Building Bazley's bound for ¹A₁, ³A₁ and ³B₂ in BeHe₂⁶⁺ (isosceles triangle with apex angle 90°, R = 1.5 bohr)

Two electrons move in the continuum around fixed nuclei: He(1) and He(2) are each a distance R from Be, at an angle of 90°, where R = 1.5. In atomic units Ĥ = h₁ + h₂ + 1/r₁₂, with h = −∇²/2 − 2/r_He(1) − 4/r_Be − 2/r_He(2). Energies omit the nuclear repulsion, 2·8/1.5 + 4/2.1213 ≈ 12.552. The point group is C2v, with He(1) at (0, 1.06, −0.53), Be at (0, 0, 0.53) and He(2) at (0, −1.06, −0.53). In each of the sectors ¹A₁ (totally symmetric), ³A₁ and ³B₂ (transforming like y), the levels are E₀ ≤ E₁ ≤ …, with each multiplet counted once. Which configurations carry the lower bound on E₀?

Bounds are rounded outwards (lower ones down, upper ones up). Gaps and percentages come from the printed numbers.

The states of h below −2.59 are counted by the eigenvalues above 1 of its Birman–Schwinger kernel. Expanding that in 1518 Sturmians, with a bound on the rest, shows that eigenvalue number 13 is at most 0.956, so there are only 12: 6×a₁ + 3×b₂ + 2×b₁ + a₂. Gaussian orbitals |i⟩ approximate those, and 2×b₁ + 6×a₁ + 4×b₂ + a₂ more, marked °, allow for correlation. Bounds on their residuals prove h ≥ Σ eᵢ|i⟩⟨i| − 2.59(1 − P), where P projects on all 25. These are the main ones used below, with their radius about the centre of charge, their mean inverse distance from each kind of centre (which shows where they sit) and their e:

orbital | √⟨r²⟩ | ⟨1/r_He(1)⟩ | ⟨1/r_Be⟩ | e
1a₁ | 0.669 | 0.68 | 3.98 | −10.686
2a₁ | 1.15 | 1.21 | 0.95 | −5.880
1b₂ | 1.25 | 1.26 | 0.82 | −5.597
3a₁ | 1.5 | 0.62 | 1.06 | −4.033
2b₂ | 1.4 | 0.82 | 1.02 | −3.824
4a₁ | 1.5 | 0.85 | 0.99 | −3.510
5a₁ | 1.7 | 0.69 | 0.70 | −3.255
6a₁ | 2.1 | 0.54 | 0.60 | −2.754
3b₂ | 2.3 | 0.56 | 0.56 | −2.688
8a₁° | 1.6 | 0.69 | 1.31 | −1.770
5b₂° | 1.7 | 1.03 | 1.10 | −1.615
9a₁° | 1.6 | 0.63 | 1.29 | −1.362
6b₂° | 1.7 | 0.83 | 0.92 | −1.090
11a₁° | 1.8 | 1.29 | 1.15 | −0.825
12a₁° | 1.2 | 1.05 | 3.10 | 1.838

Without repulsion a configuration has its bare energy, the sum of its e. A state with an electron outside P is only known to lie above −10.686 − 2.59 = −13.276, a ceiling on every bound from these orbitals. Bazley's projection restores part of the repulsion: by Cauchy–Schwarz, 1/r₁₂ is at least the operator that is (Q r₁₂ Q)⁻¹ on a set Q of configurations and 0 elsewhere, so that replacement lowers every level. A bound is set either by an eigenvalue of the matrix inside Q or by something left outside. Q starts from the lowest configuration. Each later step adds the lowest one outside if that holds the bound down, and otherwise the one that gains most at that step. The first few give a certificate: with their bare energies D on a diagonal and a rounded matrix M ≥ Q r₁₂ Q, completing squares in D + M⁻¹ − x leaves as many negative ones as there are eigenvalues below x. That is done with the exact M⁻¹ and shown rounded, without terms under 0.0005, and rounding M and x can leave it a little below the table's row for the same configurations. The conclusions use each table's last row, and not these short certificates.

¹A₁ has 12·13/2 (a₁⊗a₁) + 7·8/2 (b₂⊗b₂) + 4·5/2 (b₁⊗b₁) + 2·3/2 (a₂⊗a₂) = 119 configurations. From above, 128 correlated Gaussians give −19.0402, which leaves 2.3318 to recover from bare (1a₁)².

added to Q | its bare energy | bound set by | E₀ ≥ | recovered
(1a₁)² | −10.686 − 10.686 = −21.372 | Q's matrix | −19.557 | 77.8%
1a₁ 2a₁ | −10.686 − 5.880 = −16.566 | Q's matrix | −19.527 | 79.1%
1a₁ 4a₁ | −10.686 − 3.510 = −14.196 | Q's matrix | −19.494 | 80.5%
1a₁ 12a₁° | −10.686 + 1.838 = −8.848 | Q's matrix | −19.469 | 81.6%
1a₁ 9a₁° | −10.686 − 1.362 = −12.048 | Q's matrix | −19.444 | 82.7%
1a₁ 11a₁° | −10.686 − 0.825 = −11.511 | Q's matrix | −19.423 | 83.6%
1a₁ 8a₁° | −10.686 − 1.770 = −12.456 | Q's matrix | −19.401 | 84.5%
all 119 |  | Q's matrix | −19.252 | 90.9%

For the first three, with x = −19.499:

rows of M | rows of M⁻¹, to four decimals | diagonal of D + M⁻¹ − x
0.552  −0.124  −0.108 | 1.8898  0.2026  0.1669 | 0.0168
−0.124  1.368  −0.257 | 0.2026  0.7765  0.1443 | 3.7095
−0.108  −0.257  1.535 | 0.1669  0.1443  0.6874 | 5.9904

The quadratic form is about 5.990(v₃ + 0.028v₁ + 0.024v₂)² + 3.706(v₂ + 0.054v₁)² + 0.0015v₁². Outside Q nothing is below 1a₁ 3a₁ at −14.719, so E₀ ≥ −19.499, against the table's −19.494.

³A₁ has 12·11/2 (a₁⊗a₁) + 7·6/2 (b₂⊗b₂) + 4·3/2 (b₁⊗b₁) + 2·1/2 (a₂⊗a₂) = 94 configurations. From above, 256 correlated Gaussians give −15.7834, which leaves 0.7826 to recover from bare 1a₁ 2a₁.

added to Q | its bare energy | bound set by | E₀ ≥ | recovered
1a₁ 2a₁ | −10.686 − 5.880 = −16.566 | Q's matrix | −15.859 | 90.3%
1a₁ 4a₁ | −10.686 − 3.510 = −14.196 | Q's matrix | −15.846 | 92.0%
1a₁ 5a₁ | −10.686 − 3.255 = −13.941 | Q's matrix | −15.839 | 92.9%
1a₁ 3a₁ | −10.686 − 4.033 = −14.719 | Q's matrix | −15.834 | 93.5%
2a₁ 3a₁ | −5.880 − 4.033 = −9.913 | Q's matrix | −15.830 | 94.0%
1a₁ 6a₁ | −10.686 − 2.754 = −13.440 | Q's matrix | −15.826 | 94.6%
1a₁ 11a₁° | −10.686 − 0.825 = −11.511 | Q's matrix | −15.821 | 95.2%
all 94 |  | Q's matrix | −15.795 | 98.5%

For the first three, with x = −15.84:

rows of M | rows of M⁻¹, to four decimals | diagonal of D + M⁻¹ − x
1.414  −0.230  −0.184 | 0.7345  0.1086  0.0737 | 0.0085
−0.230  1.557  −0.002 | 0.1086  0.6583  0.0116 | 2.3023
−0.184  −0.002  1.836 | 0.0737  0.0116  0.5521 | 2.4511

The quadratic form is about 2.451(v₃ + 0.030v₁ + 0.005v₂)² + 2.302(v₂ + 0.047v₁)² + 0.0012v₁². Outside Q nothing is below 1a₁ 3a₁ at −14.719, so E₀ ≥ −15.84, against the table's −15.839.

³B₂ has 12·7 (a₁⊗b₂) + 4·2 (b₁⊗a₂) = 92 configurations. From above, 256 correlated Gaussians give −15.5222, which leaves 0.7608 to recover from bare 1a₁ 1b₂.

added to Q | its bare energy | bound set by | E₀ ≥ | recovered
1a₁ 1b₂ | −10.686 − 5.597 = −16.283 | Q's matrix | −15.593 | 90.7%
1a₁ 2b₂ | −10.686 − 3.824 = −14.510 | Q's matrix | −15.579 | 92.5%
1a₁ 3b₂ | −10.686 − 2.688 = −13.374 | Q's matrix | −15.568 | 94.0%
1a₁ 6b₂° | −10.686 − 1.090 = −11.776 | Q's matrix | −15.560 | 95.0%
1b₂ 3a₁ | −5.597 − 4.033 = −9.630 | Q's matrix | −15.556 | 95.6%
2a₁ 2b₂ | −5.880 − 3.824 = −9.704 | Q's matrix | −15.553 | 96.0%
2a₁ 5b₂° | −5.880 − 1.615 = −7.495 | Q's matrix | −15.551 | 96.2%
all 92 |  | Q's matrix | −15.532 | 98.7%

For the first three, with x = −15.569:

rows of M | rows of M⁻¹, to four decimals | diagonal of D + M⁻¹ − x
1.449  −0.253  −0.245 | 0.7273  0.1349  0.0804 | 0.0133
−0.253  1.372  −0.014 | 0.1349  0.7539  0.0195 | 1.8129
−0.245  −0.014  2.239 | 0.0804  0.0195  0.4556 | 2.6506

The quadratic form is about 2.651(v₃ + 0.030v₁ + 0.007v₂)² + 1.813(v₂ + 0.074v₁)² + 0.0009v₁². Outside Q nothing is below the ceiling at −13.276, so E₀ ≥ −15.569, against the table's −15.568.

Taking out of the full Q every configuration with an orbital of one symmetry lowers the bounds by:

orbitals | ¹A₁ | ³A₁ | ³B₂
a₁ | 2.120 (to bare (1a₁)²) | 0.771 (to bare 1a₁ 2a₁) | 0.751 (to bare 1a₁ 1b₂)
b₂ | 0.024 | 0.006 | 0.751 (to bare 1a₁ 1b₂)
b₁ | 0.023 | 0.002 | 0.002
a₂ | under 0.001 | under 0.001 | 0.002

The full bounds took 11 s. In the vector that attains each (uncertified), the slack comes from the projected repulsion and from replacing h by e. Those two parts reach from the unrounded bound up to that vector's own true energy, and so need not add up to the gap to the Gaussians' upper bound. That gap is also given relative to the ionization energy (the ion's ground energy, from a separate trial function, less this level's upper bound: −10.683 + 19.040 = 8.357 for ¹A₁, −10.683 + 15.783 = 5.100 for ³A₁, −10.683 + 15.522 = 4.839 for ³B₂).

sector | leading weights | true − projected repulsion | ⟨h₁ + h₂⟩ − bare | gap
¹A₁ | (1a₁)² 0.987, 1a₁ 2a₁ 0.0056, 1a₁ 4a₁ 0.0021 | 2.2523 − 2.0342 = 0.2181 | 0.0152 | 0.2118 (2.5%)
³A₁ | 1a₁ 2a₁ 0.991, 1a₁ 4a₁ 0.0032, 1a₁ 3a₁ 0.0020 | 0.7557 − 0.7496 = 0.0061 | 0.0057 | 0.0116 (0.23%)
³B₂ | 1a₁ 1b₂ 0.990, 1a₁ 2b₂ 0.0073, 1a₁ 3b₂ 0.0017 | 0.7332 − 0.7280 = 0.0052 | 0.0053 | 0.0098 (0.20%)